How few T2′ squares a good lower bound needs

Example 1: lithium acetylide with its C2–C3 bond stretched to 1.40 Å, in 6-31G

Lithium acetylide (C₂HLi, SMILES [Li]C#C, with its heavy atoms numbered from the left), with its C2–C3 bond stretched from 1.21 to 1.40 Å. Its nuclei are fixed at these points, in Å:
Li 0 0 2.175
C2 0 0 0.333
C3 0 0 −1.067
H 0 0 −2.126
We keep 10 electrons in 26 localized RHF/6-31G orbitals, and freeze 6 core electrons. Filled in Hartree–Fock: 1 = σ(Li–C2), 2 = σ(C2–C3), 3 = πx(C2–C3), 4 = πy(C2–C3), 5 = σ(C3–H). Empty: 6 = sp(Li), 7 = px(Li), 8 = py(Li), 9 = σ*(Li–C2), 10 = σ*(C2–C3), 11 = πx*(C2–C3), 12 = πy*(C2–C3), 13 = σ*(C3–H). Outer (empty, and beyond the valence shells): 14–17 = s, px, py, pz on Li; 18–21 = s, px, py, pz on C2; 22–25 = s, px, py, pz on C3; 26 = s on H.

H is the Hamiltonian in these orbitals, defined by its integrals rounded to doubles, and E₀ is its lowest singlet energy, in this finite basis and not the continuum. Energies are in millihartree, measured from the Hartree–Fock energy, rounded to −83.62048 hartree. Hartree–Fock means the solution that our iterations reach, which need not be the lowest. Bounds are proved, rounding errors included, and other numbers are only computed. The bounds are rounded outwards, and the windows between them come from the printed numbers, as do percentages. A solve can stop short of its optimum, usually by under 0.1 millihartree, so two solves of the same program can differ slightly.

A lower bound L comes from a semidefinite program that writes H − L as a sum of squares, plus terms that vanish at this electron number and spin. The P, Q and G conditions supply the squares O†O in which O is a sum of terms a_p a_q (P), of terms a†_p a†_q (Q), or of terms a†_p a_q and a constant (G). The T2′ condition supplies (C + u)†(C + u) + (C + v)(C + v)†, whose three-body parts cancel. Here C is a sum of cubic terms a†_p a_q a_r, and u and v are sums of single annihilators. We use the doublet part of T2′, in which C has spin ½ and is a sum of terms E_pq a_r, where E_pq = a†_p↑ a_q↑ + a†_p↓ a_q↓. The dual program minimizes the energy over one- and two-electron density matrices that give the vanishing terms a zero mean and no allowed square a negative one. No real state need have these relaxed density matrices. A square's mean is a quadratic form in its coefficients, so each condition says that this form's matrix has no negative eigenvalue. To write it, we normal-order the terms with respect to Hartree–Fock, and count distinct products of spin-orbital operators as orthonormal.

An upper bound comes from a trial state, for which we try two or more choices of orbitals and starting point, suggested by a rough solve with T2′, and keep the most promising. Apart from the bound, we compute the state's second-order perturbation correction, from a random sample of its terms if there are too many to sum.

A selected-CI trial state of about 2 million determinants in localized orbitals gives E₀ ≤ −227.4, and second-order perturbation theory would lower its energy by 0.13. P, Q and G give E₀ ≥ −279.1, so the window between the bounds is 51.7 wide.

With T2′ in full, E₀ ≥ −229.8, a window of 2.4. The certificate isn't unique, since a conserved quantity such as N̂ times an annihilator can be moved between C and u and v. We move all of those out of C, which makes its coefficients traceless. We count a doublet of squares as one, and call the sum of its squared coefficients its weight. The certificate then has 30 orthogonal T2′ squares that weigh over 1 millihartree, and their weights are 2600, 2300, 2200, 1900, 1800, 1600, 1600, 1500, 1500, 1400, 1200, 1200, 900, 660, 650, 640, 440, 420, 400, 340, 330, 240, 210, 110, 110, 60, 41, 30, 17 and 8.0. That count can be set by how many squares our solver starts with (one for each orbital and four more), and need not be what the optimum requires.

A solver that stores the squares themselves pays for each one, so we now limit their number, and leave P, Q and G unlimited. The problem is no longer convex, so these bounds are proved but may not be the best at each rank. Each new square starts from a lowest eigenvector of the whole T2′ matrix at the present relaxed density matrices, and then all the squares are optimized again. We try the ranks 1 to 6, 8, 10 and 13, and stop early if we have 98.5% of the gain of T2′ in full. Eigenvalues are in thousandths. We rotate the squares among themselves so that their u and v are concentrated on few orbitals, and show their largest coefficients, in √hartree, for annihilators of spin up and with the doublet's whole weight. We show them up to rank 6, and at the last rank. E(p,q) is E_pq.

Rank 1. The lowest eigenvalues beforehand are −35.4, −31.1, −31.1, −30.8 and −29.3.
Square 1 weighs 2800 and is led by σ*(C2–C3): v = 0.62 a2 + 0.57 a1 + …, u = 0.74 a10 + …, C = 0.12 E(5,5) a5 + 0.10 E(5,5) a26 + 0.10 E(10,2) a21 + …
This gives E₀ ≥ −261.8, a window of 34.4, and gains 17.3.

Rank 2. The lowest eigenvalues beforehand are −24.9, −23.0, −23.0, −22.1 and −22.1.
Square 1 weighs 2600 and is led by σ*(C2–C3): v = 0.78 a5 + 0.53 a2 + …, u = 0.80 a10 + 0.17 a18 + …, C = 0.12 E(13,5) a26 + 0.10 E(25,5) a25 + 0.09 E(13,22) a5 + …
Square 2 weighs 2500 and is led by σ(Li–C2): v = 0.61 a1 + 0.50 a2 − 0.18 a5 + …, u = 0.33 a21 − 0.20 a13 + …, C = −0.10 E(3,2) a11 − 0.10 E(4,2) a12 − 0.10 E(20,18) a12 + …
This gives E₀ ≥ −250.2, a window of 22.8, and gains 11.6.

Rank 3. The lowest eigenvalues beforehand are −17.0, −17.0, −15.2, −15.2 and −12.4.
Square 1 weighs 2700 and is led by σ*(C2–C3): v = 0.78 a5 + 0.47 a2 + …, u = 0.91 a10 + …, C = 0.09 E(25,5) a25 + 0.08 E(13,5) a26 − 0.07 E(25,5) a13 + …
Square 2 weighs 2400: v = 0.31 a4 + 0.12 a3 + …, u = −0.30 a11 − 0.12 a23 + 0.09 a12 + …, C = −0.17 E(19,1) a18 + 0.13 E(23,11) a23 + 0.12 E(5,5) a3 + …
Square 3 weighs 2200 and is led by σ(C2–C3): v = 0.68 a2 + 0.59 a1 + …, u = 0.46 a21 − 0.30 a22 − 0.28 a13 + …, C = 0.07 E(5,5) a1 − 0.06 E(3,2) a11 − 0.06 E(1,1) a1 + …
This gives E₀ ≥ −244.7, a window of 17.3, and gains 5.5.

Rank 4. The lowest eigenvalues beforehand are −13.6, −11.4, −10.5, −9.9 and −8.3.
Square 1 weighs 2700 and is led by σ*(C2–C3): v = 0.83 a5 + 0.38 a2 − 0.19 a1 + …, u = 0.90 a10 + …, C = 0.09 E(25,5) a25 + 0.08 E(22,5) a13 + 0.08 E(25,25) a5 + …
Square 2 weighs 2300 and is led by σ(C2–C3): v = 0.81 a2 + 0.57 a1 + …, u = 0.54 a21 − 0.29 a22 − 0.26 a25 + …, C = −0.06 E(18,1) a18 − 0.06 E(1,1) a1 + 0.06 E(5,5) a1 + …
Square 3 weighs 2000 and is led by πy(C2–C3): v = 0.50 a4 + …, u = −0.31 a11 − 0.25 a23 + 0.15 a19 + 0.11 a20 + …, C = −0.14 E(20,1) a18 + 0.12 E(24,12) a24 + 0.11 E(24,24) a12 + …
Square 4 weighs 2000 and is led by πx(C2–C3): v = 0.48 a3 − 0.18 a1 + …, u = 0.30 a12 + 0.26 a24 − 0.11 a20 + …, C = −0.14 E(19,1) a18 + 0.13 E(23,11) a23 − 0.11 E(19,11) a19 + …
This gives E₀ ≥ −240.6, a window of 13.2, and gains 4.1.

Rank 5. The lowest eigenvalues beforehand are −9.3, −4.8, −4.5, −4.1 and −3.3.
Square 1 weighs 2700 and is led by σ*(C2–C3): v = 0.92 a5 + …, u = 0.95 a10 + 0.23 a22 + 0.21 a13 + …, C = 0.12 E(25,5) a25 − 0.12 E(25,5) a13 − 0.11 E(25,5) a26 + …
Square 2 weighs 2400 and is led by σ(C2–C3): v = 0.99 a2 + …, u = 0.52 a21 − 0.37 a25 − 0.33 a22 − 0.33 a18 + …, C = 0.06 E(26,5) a26 + 0.06 E(13,13) a10 − 0.06 E(21,10) a21 + …
Square 3 weighs 1800 and is led by πy(C2–C3): v = 0.53 a4 + …, u = −0.33 a23 − 0.32 a11 + 0.24 a19 + 0.13 a7 + …, C = 0.12 E(24,12) a24 − 0.12 E(20,1) a18 − 0.11 E(18,12) a18 + …
Square 4 weighs 1800 and is led by πx(C2–C3): v = 0.53 a3 + …, u = 0.33 a24 + 0.31 a12 − 0.17 a20 − 0.11 a8 + …, C = 0.12 E(23,11) a23 − 0.12 E(19,1) a18 − 0.11 E(19,11) a19 + …
Square 5 weighs 1800 and is led by σ(Li–C2): v = 0.72 a1 + …, u = 0.29 a21 + 0.22 a9 + 0.20 a20 − 0.15 a19 + …, C = −0.11 E(18,1) a18 + 0.09 E(5,5) a1 − 0.09 E(21,21) a21 + …
This gives E₀ ≥ −236.9, a window of 9.5, and gains 3.7.

Rank 6. The lowest eigenvalues beforehand are −3.4, −3.2, −3.2, −2.5 and −2.3.
Square 1 weighs 2400 and is led by σ(C2–C3): v = 1.00 a2 + …, u = 0.38 a21 − 0.33 a13 − 0.30 a25 − 0.29 a23 + …, C = 0.10 E(26,5) a26 − 0.07 E(26,5) a25 − 0.06 E(21,10) a21 + …
Square 2 weighs 2300 and is led by σ*(C2–C3): v = 0.62 a5 + …, u = 1.01 a10 + 0.24 a13 + …, C = 0.12 E(25,5) a25 + 0.11 E(25,25) a5 − 0.11 E(25,5) a26 + …
Square 3 weighs 2200 and is led by σ(Li–C2): v = 0.71 a1 + …, u = 0.49 a21 + 0.30 a20 + 0.20 a9 − 0.16 a19 + …, C = −0.14 E(21,21) a21 − 0.13 E(18,1) a18 + 0.09 E(20,4) a21 + …
Square 4 weighs 2200 and is led by σ(C3–H): v = 0.69 a5 + …, u = 0.44 a13 − 0.37 a20 − 0.30 a23 − 0.29 a19 + …, C = −0.22 E(13,13) a5 − 0.15 E(26,26) a5 − 0.14 E(26,5) a26 + …
Square 5 weighs 1700 and is led by πy(C2–C3): v = 0.50 a4 + …, u = −0.37 a11 + 0.33 a19 − 0.32 a23 + 0.18 a20 + …, C = −0.12 E(20,1) a18 + 0.10 E(24,12) a24 + 0.10 E(24,24) a12 + …
Square 6 weighs 1700 and is led by πx(C2–C3): v = 0.50 a3 + …, u = 0.42 a24 + 0.34 a12 + 0.25 a23 + 0.21 a19 + …, C = −0.13 E(19,1) a18 + 0.10 E(23,23) a11 + 0.10 E(23,11) a23 + …
This gives E₀ ≥ −235.4, a window of 8.0, and gains 1.5.

Rank 8. The lowest eigenvalues beforehand are −3.1, −2.8, −2.4, −2.3 and −1.7.
This gives E₀ ≥ −232.7, a window of 5.3, and gains 2.7.

Rank 10. The lowest eigenvalues beforehand are −1.8, −1.8, −1.3, −1.2 and −1.2.
This gives E₀ ≥ −231.9, a window of 4.5, and gains 0.8.

Rank 13. The lowest eigenvalues beforehand are −1.2, −1.0, −1.0, −1.0 and −0.9.
Square 1 weighs 2700 and is led by outer s(C3): v = 0.87 a2 + …, u = 1.06 a22 + 0.60 a25 − 0.28 a13 + …, C = −0.07 E(25,25) a5 − 0.07 E(10,10) a2 − 0.07 E(2,2) a2 + …
Square 2 weighs 1800 and is led by σ(C3–H): v = 0.98 a5 + 0.25 a2 + …, u = −0.45 a25 + …, C = −0.12 E(13,13) a5 + 0.11 E(26,13) a26 − 0.11 E(26,5) a26 + …
Square 3 weighs 1800 and is led by outer s(C2): u = 1.23 a18 + 0.27 a9 + …, C = −0.05 E(1,1) a1 − 0.03 E(18,9) a18 + 0.03 E(9,1) a1 + …
Square 4 weighs 1700 and is led by σ*(C3–H): v = −0.39 a2 + …, u = 0.84 a13 + 0.67 a26 + …, C = 0.10 E(26,5) a25 − 0.09 E(13,13) a5 − 0.08 E(26,5) a26 + …
Square 5 weighs 1700 and is led by σ*(C2–C3): u = 1.07 a10 + 0.29 a13 + …, C = −0.08 E(22,25) a5 − 0.07 E(1,1) a1 + 0.05 E(10,2) a2 + …
Square 6 weighs 1500 and is led by outer pz(C2): u = 1.06 a21 + 0.29 a9 + …, C = −0.06 E(14,21) a21 − 0.05 E(21,21) a21 − 0.05 E(18,9) a21 + …
Square 7 weighs 1500 and is led by outer py(C3): v = 0.28 a4 + …, u = 1.03 a24 + 0.21 a12 + …, C = 0.08 E(24,24) a12 + 0.05 E(24,5) a25 − 0.05 E(4,12) a12 + …
Square 8 weighs 1500 and is led by outer px(C3): v = 0.28 a3 + …, u = 1.03 a23 + 0.21 a11 + …, C = 0.08 E(23,23) a11 + 0.05 E(23,5) a25 − 0.05 E(3,11) a11 + …
Square 9 weighs 1400 and is led by σ(Li–C2): v = 0.72 a1 + 0.24 a2 + …, u = 0.17 a9 + …, C = −0.11 E(21,21) a21 − 0.11 E(1,1) a1 + 0.09 E(5,5) a1 + …
Square 10 weighs 1400 and is led by outer py(C2): u = 1.06 a20 − 0.21 a12 + …, C = 0.04 E(20,12) a12 − 0.04 E(20,20) a12 + 0.04 E(19,11) a12 + …
Square 11 weighs 1400 and is led by outer px(C2): u = 1.06 a19 − 0.21 a11 + …, C = 0.04 E(19,11) a11 − 0.04 E(19,19) a11 + 0.04 E(20,12) a11 + …
Square 12 weighs 810 and is led by πy(C2–C3): v = 0.44 a4 + …, u = −0.29 a12 + 0.18 a8 + …, C = 0.09 E(24,12) a24 − 0.09 E(1,1) a12 + 0.09 E(24,24) a12 + …
Square 13 weighs 800 and is led by πx(C2–C3): v = 0.44 a3 + …, u = −0.29 a11 + 0.18 a7 + …, C = 0.09 E(23,11) a23 − 0.09 E(1,1) a11 + 0.09 E(23,23) a11 + …
This gives E₀ ≥ −230.5, a window of 3.1, and gains 1.4.

Of the 49.3 that T2′ can gain, rank 1 gets 35%, rank 4 gets 78% and rank 8 gets 94%.

Example 2: CP⁻ at 2.95 Å (singlet), in cc-pVDZ

The definitions and methods carry over from above, with every symbol now referring to this example.

CP⁻, with its nuclei 2.95 Å apart along z. We keep 10 electrons in 26 localized RHF/cc-pVDZ orbitals, and freeze 12 core electrons. Filled in Hartree–Fock: 1 = s(C), 2 = pz(C), 3 = s(P), 4 = px(P), 5 = py(P). Empty: 6 = px(C), 7 = py(C), 8 = pz(P). Outer (empty, and beyond the valence shells): 9–17 = s, px, py, pz, dxy, dyz, dz², dxz, dx²−y² on C; 18–26 = s, px, py, pz, dxy, dyz, dz², dxz, dx²−y² on P.

Energies are in millihartree, measured from the Hartree–Fock energy, rounded to −378.21772 hartree.

A selected-CI trial state of about 500,000 determinants in localized orbitals gives E₀ ≤ −386.6, and second-order perturbation theory would lower its energy by 2.5. P, Q and G give E₀ ≥ −484.4, so the window between the bounds is 97.8 wide.

With T2′ in full, E₀ ≥ −406.1, a window of 19.5. The certificate then has 35 orthogonal T2′ squares that weigh over 1 millihartree, and their weights are 2500, 2400, 2300, 2300, 2300, 1700, 1500, 1400, 1300, 1300, 1300, 1200, 1100, 1100, 1100, 1100, 1000, 1000, 1000, 910, 820, 750, 720, 460, 360, 300, 280, 270, 200, 180, 110, 76, 55, 24 and 2.0.

Rank 1. The lowest eigenvalues beforehand are −88.2, −78.7, −68.4, −58.2 and −58.2.
Square 1 weighs 5800: v = 0.30 a3 − 0.06 a9 + 0.06 a21 + …, u = 0.21 a8 − 0.07 a9 + …, C = −0.31 E(1,1) a1 − 0.28 E(17,17) a1 − 0.28 E(13,13) a1 + …
This gives E₀ ≥ −462.8, a window of 76.2, and gains 21.6.

Rank 2. The lowest eigenvalues beforehand are −62.9, −52.2, −50.5, −50.4 and −39.9.
Square 1 weighs 7100: v = −0.10 a2 + 0.07 a1 + …, u = 0.20 a8 − 0.05 a9 − 0.04 a15 + …, C = −0.32 E(16,15) a6 − 0.32 E(14,15) a7 + 0.30 E(15,16) a6 + …
Square 2 weighs 2800 and is led by s(P): v = 0.65 a3 + …, u = 0.32 a24 + 0.20 a12 + 0.18 a9 + 0.16 a18 + …, C = 0.30 E(26,22) a3 − 0.30 E(22,26) a3 + 0.17 E(25,23) a3 + …
This gives E₀ ≥ −449.9, a window of 63.3, and gains 12.9.

Rank 3. The lowest eigenvalues beforehand are −44.1, −44.1, −42.2, −41.7 and −41.7.
Square 1 weighs 6400: v = −0.10 a2 + 0.08 a1 + 0.05 a8 + …, u = 0.23 a8 − 0.06 a9 + …, C = −0.35 E(14,15) a7 + 0.34 E(15,14) a7 − 0.27 E(16,15) a6 + …
Square 2 weighs 5200: v = 0.17 a4 − 0.09 a2 − 0.05 a1 + …, u = −0.08 a6 − 0.05 a2 + …, C = 0.42 E(13,17) a7 − 0.41 E(17,13) a7 + 0.32 E(22,26) a5 + …
Square 3 weighs 2200 and is led by s(P): v = 0.67 a3 + …, u = 0.29 a12 + 0.27 a24 + 0.25 a9 − 0.21 a21 + …, C = −0.11 E(24,24) a24 − 0.10 E(18,5) a20 − 0.09 E(22,22) a3 + …
This gives E₀ ≥ −442.3, a window of 55.7, and gains 7.6.

Rank 4. The lowest eigenvalues beforehand are −31.2, −28.9, −27.6, −23.7 and −22.2.
Square 1 weighs 6100: v = 0.08 a8 + …, u = 0.29 a8 + …, C = −0.32 E(14,15) a7 + 0.32 E(15,14) a7 + 0.27 E(24,23) a5 + …
Square 2 weighs 5400: v = 0.18 a4 − 0.08 a2 + …, u = −0.10 a6 − 0.05 a10 + …, C = 0.46 E(13,17) a7 − 0.45 E(17,13) a7 + 0.33 E(22,26) a5 + …
Square 3 weighs 2900: v = 0.50 a1 + …, u = 0.18 a8 − 0.12 a12 + …, C = −0.17 E(15,14) a1 + 0.16 E(14,15) a1 + 0.16 E(15,14) a2 + …
Square 4 weighs 2000 and is led by s(P): v = 0.67 a3 + …, u = 0.30 a12 + 0.28 a9 + 0.26 a24 − 0.25 a21 + …, C = −0.11 E(24,24) a24 − 0.10 E(18,5) a20 − 0.08 E(22,22) a3 + …
This gives E₀ ≥ −436.8, a window of 50.2, and gains 5.5.

Rank 5. The lowest eigenvalues beforehand are −27.4, −22.6, −21.7, −20.2 and −19.5.
Square 1 weighs 4700: v = 0.20 a4 − 0.09 a2 + …, u = −0.09 a6 − 0.09 a10 − 0.05 a2 + …, C = 0.37 E(13,17) a7 − 0.37 E(17,13) a7 + 0.30 E(15,16) a2 + …
Square 2 weighs 4200: v = 0.19 a5 − 0.09 a2 + …, u = −0.09 a11 − 0.08 a7 − 0.06 a5 + …, C = 0.34 E(17,13) a6 − 0.34 E(13,17) a6 + 0.29 E(15,14) a2 + …
Square 3 weighs 3700: u = 0.34 a8 + …, C = 0.20 E(24,23) a5 + 0.19 E(24,25) a4 − 0.18 E(16,15) a6 + …
Square 4 weighs 3100: v = 0.51 a1 + …, u = −0.16 a12 + 0.14 a8 + …, C = −0.24 E(15,14) a7 + 0.24 E(14,15) a7 + 0.24 E(16,15) a6 + …
Square 5 weighs 1900 and is led by s(P): v = 0.69 a3 + …, u = 0.32 a12 − 0.30 a21 + 0.29 a9 + 0.25 a24 + …, C = −0.10 E(24,24) a24 − 0.09 E(26,26) a3 − 0.09 E(22,22) a3 + …
This gives E₀ ≥ −432.9, a window of 46.3, and gains 3.9.

Rank 6. The lowest eigenvalues beforehand are −17.4, −16.6, −14.7, −12.7 and −11.6.
Square 1 weighs 4300: v = 0.19 a4 + …, u = −0.11 a10 − 0.07 a6 + 0.05 a25 − 0.05 a16 + …, C = 0.35 E(13,17) a7 − 0.35 E(17,13) a7 − 0.29 E(16,15) a2 + …
Square 2 weighs 3700: v = 0.19 a5 + …, u = −0.11 a11 + 0.08 a23 − 0.07 a5 − 0.05 a7 + …, C = −0.32 E(13,17) a6 + 0.32 E(17,13) a6 − 0.26 E(14,15) a2 + …
Square 3 weighs 3400: v = −0.08 a2 + …, u = 0.32 a8 + …, C = 0.19 E(24,23) a5 − 0.19 E(14,15) a7 − 0.19 E(16,15) a6 + …
Square 4 weighs 2600: v = 0.26 a2 + …, u = −0.14 a9 − 0.11 a15 + 0.10 a21 − 0.10 a12 + …, C = −0.18 E(15,14) a2 + 0.16 E(14,15) a2 − 0.14 E(17,13) a6 + …
Square 5 weighs 2600 and is led by s(C): v = 0.51 a1 + …, u = −0.26 a12 − 0.14 a24 + 0.12 a8 + …, C = −0.21 E(15,14) a7 − 0.21 E(15,16) a6 + 0.21 E(16,15) a6 + …
Square 6 weighs 1800 and is led by s(P): v = 0.70 a3 + …, u = 0.26 a9 + 0.26 a12 − 0.25 a21 + 0.22 a24 + …, C = −0.10 E(18,5) a20 − 0.09 E(25,25) a3 − 0.09 E(24,24) a24 + …
This gives E₀ ≥ −431.0, a window of 44.4, and gains 1.9.

Rank 8. The lowest eigenvalues beforehand are −11.0, −10.0, −8.6, −8.0 and −6.4.
This gives E₀ ≥ −425.7, a window of 39.1, and gains 5.3.

Rank 10. The lowest eigenvalues beforehand are −10.3, −7.6, −6.6, −6.3 and −6.2.
This gives E₀ ≥ −421.0, a window of 34.4, and gains 4.7.

Rank 13. The lowest eigenvalues beforehand are −8.2, −8.1, −7.0, −6.0 and −5.3.
Square 1 weighs 3800: v = −0.07 a3 + 0.06 a8 + …, u = 0.09 a2 + 0.09 a8 + 0.08 a12 + …, C = −0.29 E(16,15) a6 − 0.27 E(14,15) a7 − 0.25 E(13,17) a1 + …
Square 2 weighs 3400: v = −0.14 a4 − 0.05 a6 + …, u = 0.18 a10 + 0.13 a6 + 0.05 a16 + …, C = 0.34 E(17,13) a7 − 0.34 E(13,17) a7 + 0.32 E(16,15) a2 + …
Square 3 weighs 3400: v = −0.14 a5 + 0.04 a6 + 0.04 a11 + …, u = 0.19 a11 + 0.13 a7 + …, C = 0.33 E(13,17) a6 − 0.33 E(17,13) a6 + 0.31 E(14,15) a2 + …
Square 4 weighs 2800: v = 0.39 a2 + …, u = −0.18 a8 − 0.12 a9 − 0.08 a15 + …, C = 0.27 E(17,13) a1 − 0.27 E(13,17) a1 + 0.22 E(17,1) a13 + …
Square 5 weighs 2100 and is led by s(C): v = 0.48 a1 + …, u = −0.33 a12 − 0.27 a9 − 0.10 a18 + …, C = 0.24 E(14,15) a1 − 0.23 E(15,14) a1 + 0.21 E(14,1) a15 + …
Square 6 weighs 1400 and is led by outer pz(P): v = −0.60 a3 + …, u = 0.70 a21 − 0.46 a18 − 0.14 a12 + …, C = 0.06 E(18,21) a8 + 0.06 E(18,8) a21 + 0.05 E(18,4) a19 + …
Square 7 weighs 1400 and is led by outer dx²−y²(P): u = 1.10 a26 + …, C = 0.06 E(3,4) a4 − 0.06 E(3,5) a5 + 0.06 E(26,3) a18 + …
Square 8 weighs 1300 and is led by outer dxy(P): u = 1.11 a22 + …, C = 0.06 E(3,4) a5 + 0.06 E(3,5) a4 + 0.06 E(4,3) a5 + …
Square 9 weighs 1300 and is led by outer dz²(P): u = 1.04 a24 + …, C = 0.07 E(8,3) a8 + 0.06 E(21,18) a8 + 0.06 E(24,8) a8 + …
Square 10 weighs 1300 and is led by outer dyz(P): u = 1.07 a23 + …, C = 0.06 E(5,3) a8 + 0.06 E(8,3) a5 + 0.06 E(21,18) a5 + …
Square 11 weighs 1300 and is led by outer dxz(P): u = 1.06 a25 + …, C = 0.06 E(4,3) a8 + 0.06 E(8,3) a4 + 0.06 E(21,18) a4 + …
Square 12 weighs 1100 and is led by outer py(P): v = −0.21 a3 + …, u = 0.88 a20 + …, C = 0.04 E(13,1) a16 + 0.04 E(20,5) a5 − 0.04 E(9,11) a1 + …
Square 13 weighs 1000 and is led by outer px(P): v = 0.23 a3 + …, u = 0.88 a19 + …, C = 0.04 E(17,1) a16 + 0.04 E(19,4) a4 + 0.04 E(17,16) a1 + …
This gives E₀ ≥ −417.1, a window of 30.5, and gains 3.9.

Of the 78.3 that T2′ can gain, rank 1 gets 28% and rank 8 gets 75%.